Is there a bond in the 7iσ state of OH⁸⁺?

An electron in ℝ³ has H = −½Δ − 8/r_A − 1/r_B in atomic units, with A and B fixed R apart. In ξ = (r_A+r_B)/R and η = (r_B−r_A)/R, the level that becomes 7i in the united atom, 7iσ, has axial angular momentum m = 0, no node in ξ and 6 nodes in η. With its energy E(R), does W = E + 8/R have a well, or dip under its limit at infinite R?

Bounds are rounded outwards (lower ones down, upper ones up), with the well's depth rounded down and distances after "good to" up. The percentage comes from the printed numbers.

The levels 1sσ, 2pσ, … differ only in η nodes and never cross. At large R the first 6 go to A's n = 1 to 6, so 7iσ ends at −32/49 on A, with n = 7 and parabolic numbers n₁ = 0, n₂ = 6. There W ≈ −32/49 + 7/R − 63/(8R²) − 1029/(16R³) (uncertified), which repels at long range through the charges 1 and 7 of the fragments.

With E = −2p²/R², 2r_Ar_B(H−E) is the sum of X = −∂(ξ²−1)∂ + p²(ξ²−1) − 9Rξ on ξ > 1 and Y = −∂(1−η²)∂ + p²(1−η²) − 7Rη on |η| < 1. X's lowest eigenvalue α and Y's seventh β grow with p and cancel at the level, so 7iσ lies above a trial energy exactly when α + β > 0 there. On Laguerre and Legendre series, X and Y are diagonal plus a sum of squares. Dropping the squares beyond a cut gives exact floors under α and β, and zeroing the coefficients beyond it gives ceilings.
An uncertified scan of the curve suggests three distances, and their energies the trial value W = −0.5007, where p² = 4R + 0.25035R²:
R = 15, p² ≈ 116.33: α ≥ −120 and β ≥ 123, so α + β ≥ 3.
R = 20, p² ≈ 180.14: α ≤ −159.601 and β ≤ 159.592, so α + β ≤ −0.009.
R = 25, p² ≈ 256.47: α ≥ −199.671 and β ≥ 199.686, so α + β ≥ 0.015.
So W is under −0.5007 at 20 but above it at 15 and 25, and has a minimum between. Shorter cuts at N Laguerre and L Legendre terms show how many that takes:
N | L | W(15) ≥ | W(20) ≤ | W(25) ≥ | well? | time
2 | 14 | −0.52494 | −0.41561 | −3.13430 | undecided | 10 ms
2 | 16 | −0.51020 | −0.49608 | −1.75932 | undecided | 10 ms
2 | 18 | −0.47642 | −0.50055 | −0.66229 | undecided | 10 ms
2 | 20 | −0.47307 | −0.50055 | −0.51048 | undecided | 10 ms
3 | 20 | −0.46421 | −0.50093 | −0.50042 | yes | 10 ms
4 | 23 | −0.46404 | −0.50094 | −0.50038 | yes | 10 ms

Closer triples narrow it. W(17) is at least 0.015 under W(16) and 0.00028 under W(18). W(17) is at least 0.00027 under W(16.8) and 2.3×10⁻⁵ under W(17.2). W(17.04) is at least 4.5×10⁻⁷ under W(17.02) and 7.0×10⁻⁷ under W(17.06). So a minimum lies within 0.02 of 17.04, where W ≤ −0.50175.

Here are more enclosures along 7iσ. The kinetic energy T, and W's slope, which the virial theorem gives as −(W+T)/R from unrounded values, are uncertified.
R | E | W + 32/49 | T | slope
10 | [−1.075, −1.074] | [0.378, 0.380] | 1.00 | −0.073
14 | [−1.0107, −1.0106] | [0.2137, 0.2139] | 0.806 | −0.026
17 | [−0.9724, −0.9723] | [0.1512, 0.1514] | 0.504 | −0.00013
21 | [−0.8818, −0.8817] | [0.1522, 0.1524] | 0.498 | 0.00015
27 | [−0.7966, −0.7965] | [0.1527, 0.1529] | 0.499 | 4.1×10⁻⁵
44.3 | [−0.6807, −0.6806] | [0.1529, 0.1531] | 0.500 | 3×10⁻⁶

To cover the gaps between these points, note that the product RE falls as R grows, with slope −T. So a floor under E at R keeps W ≥ −0.503 inwards as far as (RE + 8)/(−0.503):
E(44.3) ≥ −0.6807 gives RW ≥ −22.15501, good to 44.05.
E(44.05) ≥ −0.6817 gives RW ≥ −22.028885, good to 43.8.
E(43.8) ≥ −0.6827 gives RW ≥ −21.90226, good to 43.55.
E(43.55) ≥ −0.6838 gives RW ≥ −21.77949, good to 43.3.
E(43.3) ≥ −0.6848 gives RW ≥ −21.65184, good to 43.05.
E(43.05) ≥ −0.6859 gives RW ≥ −21.527995, good to 42.8.
E(42.8) ≥ −0.687 gives RW ≥ −21.4036, good to 42.56.
E(42.56) ≥ −0.6881 gives RW ≥ −21.285536, good to 42.32.
E(42.32) ≥ −0.6891 gives RW ≥ −21.162712, good to 42.08.
E(42.08) ≥ −0.6902 gives RW ≥ −21.043616, good to 41.84.
In all, 224 steps reach 0, the shortest 0.040 long at R = 17.1. W ≥ −0.502 takes 440 steps (5.4 s). W ≥ −0.5018 takes 724 steps (8.4 s).

So the least W for R ≤ 44.3 is in [−0.5018, −0.50175], a gap of 2.9% of the depth 0.00171 that comes next. Leaving the well outwards costs at least 0.00171 hartree, as W(44.3) ≥ −0.50004. Its bottom is at least 0.15 above −32/49, so this well is only metastable.